Sturmian bounds for Be₂Li₂HeH¹⁶⁺ as a piece of the body-centred cubic lattice

Nuclei 1–6, of charges 4, 3, 1, 2, 3, 4, are fixed at (0,2,1), (1,1,0), (2,0,1), (2,2,1), (3,1,0) and (4,2,1), in units of 0.8/√3. An electron in ℝ³, at distances r₁, …, r₆ from them, has H = −½Δ − 4/r₁ − 3/r₂ − 1/r₃ − 2/r₄ − 3/r₅ − 4/r₆ in atomic units. We enclose its ground energy E.

Bounds are rounded outwards (lower ones down, upper ones up), and the ratios Mv/v up for E's lower bound and down for its upper one. Gaps and percentages of −E come from the printed bounds.

The point group Cs makes the sites within {1,6} and {2,5} equivalent. The table gives the distances Rᵢⱼ, the potential of the other charges Zⱼ, and ⟨H⟩ (rounded up) in each nucleus's own 1s orbital. Distances, overlaps and matrices are shown rounded, but used unrounded.
site | to 1 | to 2 | to 3 | to 4 | to 5 | to 6 | Σ Zⱼ/Rᵢⱼ | 1s energy
1 | 0 | 0.8 | 1.31 | 0.924 | 1.53 | 1.85 | 10.8 | −18.7
2 | 0.8 | 0 | 0.8 | 0.8 | 0.924 | 1.53 | 14.6 | −18.8
3 | 1.31 | 0.8 | 0 | 0.924 | 0.8 | 1.31 | 15.8 | −11.8
4 | 0.924 | 0.8 | 0.924 | 0 | 0.8 | 0.924 | 17.2 | −17.7
Site 2 gives E ≤ −18.8, and merging all 17 units of charge gives E ≥ −144.5.

In the inner product of −½Δ + k²/2, k/rᵢ = Σₙ Pᵢₙ/n, where Pᵢₙ projects on the n² Sturmians of shell n about site i (hydrogen orbitals, all with exponent k). So H ≥ −k²/2 exactly when K = Σ ZᵢPᵢₙ/n is at most k (Birman–Schwinger). Past shell N, replacing 1/n by 1/(N+1) raises K and gives a lower bound on E, while replacing it by 0 gives an upper bound. As Σₙ Pᵢₙ = 1, either leaves a finite matrix.

For N = 1, K ≤ 8.5 + ½Σ ZᵢPᵢ₁, and that sum's nonzero eigenvalues are those of Mᵢⱼ = S(Rᵢⱼ)Zⱼ, with the overlap S(R) = (1+kR)e^(−kR). For a positive v, the top one lies between the least and greatest (Mv)ᵢ/vᵢ (Collatz–Wielandt). At k = 10.6, S(0.8) = 0.0020, S(0.924) = 0.00060 and the rest are under 0.0005. With v = 1 the greatest ratio is 4.008. So K ≤ 8.5 + 4.008/2 ≤ 10.6, and E ≥ −56.18.
For the upper bound, K ≥ Σ ZᵢPᵢ₁. At k = 4.3, S(0.8) = 0.142, S(0.924) = 0.094, S(1.31) = 0.024, S(1.53) = 0.010 and S(1.85) = 0.0032. Here are M, with its columns summed over equivalent sites, and a v:
M | 1,6 | 2,5 | 3 | 4 | v | Mv/v
1 | 4.013 | 0.458 | 0.024 | 0.187 | 2 | 4.335
2 | 0.611 | 3.281 | 0.142 | 0.285 | 1 | 4.788
3 | 0.192 | 0.854 | 1 | 0.187 | 0 | –
4 | 0.749 | 0.854 | 0.094 | 2 | 1 | 4.352
So K reaches 4.335 ≥ 4.3, and E ≤ −9.245.

More shells, with k tuned, give these bounds in interval arithmetic. Only functions invariant under Cs are needed, as the ground state is positive.
N | functions | tail 17/(N+1) | lower | upper | gap/(−E) | time
1 | 4 | 17/2 | −55.2 | −9.6 | 216% | 20 ms
2 | 18 | 17/3 | −34.8 | −12.8 | 104% | 30 ms
3 | 48 | 17/4 | −26.7 | −16.4 | 49% | 30 ms
4 | 100 | 17/5 | −23.3 | −18.8 | 21% | 40 ms
6 | 294 | 17/7 | −21.56 | −20.64 | 4.4% | 0.1 s
8 | 648 | 17/9 | −21.33 | −20.98 | 1.7% | 0.4 s
11 | 1584 | 17/12 | −21.24 | −21.10 | 0.66% | 3.3 s
From N = 6 to 11 the gap falls like N^−3.1. The upper bound passes site 2's −18.8 by N = 6. An uncertified Ritz calculation in 357 Gaussians gives −21.18.

A cut only misprices the weight beyond it. Here, uncertified, are the N = 11 trial state's weights ⟨Pᵢₙ⟩ in percent, the Gaussians' ⟨1/rᵢ⟩ = −∂E/∂Zᵢ, and the same derivative of the N = 2 lower bound.
site | n=1 | 2 | 3 | 4 | 5 | 6 | n>6 | ⟨1/rᵢ⟩ | at N=2
1 | 9.5 | 10.2 | 16.8 | 21.3 | 17.0 | 10.7 | 14.5 | 1.32 | 5.53
2 | 18.5 | 22.9 | 23.3 | 17.7 | 8.9 | 3.4 | 5.3 | 1.76 | 2.78
3 | 2.3 | 13.3 | 32.3 | 31.2 | 11.3 | 3.6 | 6.0 | 1.20 | 2.77
4 | 15.4 | 28.7 | 31.0 | 16.5 | 3.4 | 1.4 | 3.6 | 1.77 | 2.77
So ⟨−½Δ⟩ ≈ −21.18 + 8×1.32 + 6×1.76 + 1.20 + 2×1.77 ≈ 4.7. Cutting only some sites from 8 shells to 2 drops the lower bound from −21.33 to −25.22 for {1,6} (18% of −E), −24.50 for {2,5} (15%), −21.75 for {4} (2.0%) and −21.67 for {3} (1.6%).

Multiplying every length by t, at N = 8, with the nuclear repulsion U ≥ 112.1/t:
t | E | gap/(−E) | E + U at least
0.25 | [−57.431, −57.360] | 0.12% | 390
0.5 | [−35.93, −35.80] | 0.36% | 188
0.75 | [−26.55, −26.35] | 0.76% | 122
1 | [−21.33, −20.98] | 1.7% | 90.7
1.25 | [−18.19, −17.49] | 4.0% | 71.4
1.5 | [−16.6, −15.0] | 11% | 58.1
2 | [−15.5, −11.7] | 32% | 40.5
E rises with t (Lieb–Simon), so each row's lower bound holds out to the next, starting from −144.5 at t = 0. That keeps E + U above Be³⁺'s −8 for all t ≤ 2.